A particle in a polyiamond of 17 triangles

·· ·· ·· ·· ▲A ·· ··
·· ▲B ▼C ▲D ▼E ▲F ▼G
▲H ▼I ▲J ▼K ▲L ·· ··
▼M ▲N ▼O ·· ▼P ▲Q ··

These equilateral triangles of side 1 are joined along their common edges. Bound the lowest eigenvalue λ₁ of the continuum −∇² with hard walls. Then enclose the next levels.

Bounds are rounded outwards (lower ones down, upper ones up), and the tabulated levels μ are rounded down. Gaps and ratios come from the printed bounds.

The area is 17√3/4, so Faber–Krahn gives λ₁ ≥ 2.468. Along the three lattice directions, chord lengths ℓ are at most (4, 3, 3) in D and K; (3, 3, 3) in C; (4, 3, 2) in E and J. Each chord costs at least π²/ℓ², |∇ψ|² is 2/3 of the three squared derivatives' sum, and no triangle, listed or not, has a smaller Σ1/ℓ² than the first, so λ₁ ≥ (2π²/3)(1/16 + 1/9 + 1/9) ≥ 1.873.

Crouzeix–Raviart functions are linear on each triangle and match only at edge midpoints. Their lowest level μ obeys μu = 16u − 4s, where s sums u over the other edges of an edge's two triangles. By Collatz–Wielandt, the largest s/u for any positive u on the 18 inner edges bounds μ from below:

edge | u | s | s/u ≤
AE | 31 | 64 + 34 = 98 | 3.162
BC | 32 | 46 + 56 = 102 | 3.188
BI | 46 | 32 + 43 + 72 = 147 | 3.196
CD | 56 | 32 + 64 + 83 = 179 | 3.197
DE | 64 | 31 + 56 + 83 + 34 = 204 | 3.188
DK | 83 | 56 + 64 + 85 + 60 = 265 | 3.193
EF | 34 | 31 + 64 + 11 = 106 | 3.118
FG | 11 | 34 | 3.091
HI | 43 | 46 + 18 + 72 = 136 | 3.163
HM | 18 | 43 + 13 = 56 | 3.112
IJ | 72 | 46 + 43 + 85 + 56 = 230 | 3.195
JK | 85 | 83 + 72 + 56 + 60 = 271 | 3.189
JO | 56 | 72 + 85 + 22 = 179 | 3.197
KL | 60 | 83 + 85 + 21 = 189 | 3.150
LP | 21 | 60 + 7 = 67 | 3.191
MN | 13 | 18 + 22 = 40 | 3.077
NO | 22 | 56 + 13 = 69 | 3.137
PQ | 7 | 21 | 3.000

So μ ≥ 16 − 4×179/56 = 45/14, from CD and JO. Liu's bound 1/λ₁ ≤ 1/μ + (0.1893h)² allows for what such functions miss on triangles of side h. With h = 1 it gives λ₁ ≥ 2.882. From above, take a continuous piecewise linear ψ with these values on the lattice with h = 1/2, where dots lie on the wall:

                     ·
                   ·   ·
         ·   ·   ·   2   ·   ·   ·
       ·  10  11   6   2   0   ·
     ·  14  18  13   ·   ·   ·
   ·  13  20  16   7   ·
 ·   8  15  13   ·   2   ·
   ·   7   8   ·   ·   0   ·
     ·   ·   ·       ·   ·   ·

With Σψ² = 2403 and Σψψ′ = 5367 over neighbouring pairs, λ₁ ≤ 32(7209 − 5367)/(7209 + 5367) ≤ 4.688. On finer meshes, the same two methods give:

h | edges | μ | lower | upper | gap/upper | time
1/2 | 87 | 3.8154 | 3.689 | 4.675 | 21% | 6 ms
1/4 | 378 | 4.020 | 3.984 | 4.327 | 7.9% | 10 ms
1/8 | 1572 | 4.0985 | 4.089 | 4.215 | 3.0% | 20 ms
1/16 | 6408 | 4.1295 | 4.127 | 4.176 | 1.2% | 0.3 s (also bounding λ₂ to λ₉)

The finest mesh also proves λ₂ ≥ ρ = 7.62. For a normalized trial state u of energy Λ < ρ and a field σ with div σ = −Λu, let η² = ∫|σ − ∇u|². Lehmann–Goerisch gives 1/λ₁ ≤ 1/Λ + ρη²/(Λ²(ρ − Λ)).

degree | triangles | η² | lower | upper Λ | gap/upper | time
2 | 68 | 0.085 | 4.03 | 4.22 | 4.5% | 8 ms
4 | 68 | 0.0215 | 4.117 | 4.1646 | 1.1% | 10 ms
2 | 164, graded | 0.014 | 4.133 | 4.164 | 0.74% | 10 ms
4 | 260, graded | 0.000104 | 4.15105 | 4.151287 | 0.0057% | 30 ms

With λ₆ ≥ 16.4 and five trial states of degree 4, the matrix form of the same bound gives:

level | Liu, h = 1/16 | lower | upper | upper over λ₁'s
2 | 7.620 | 7.66389 | 7.66450 | 1.85
3 | 11.13 | 11.1976 | 11.1988 | 2.70
4 | 12.15 | 12.2583 | 12.2615 | 2.95
5 | 15.69 | 15.7659 | 15.7708 | 3.80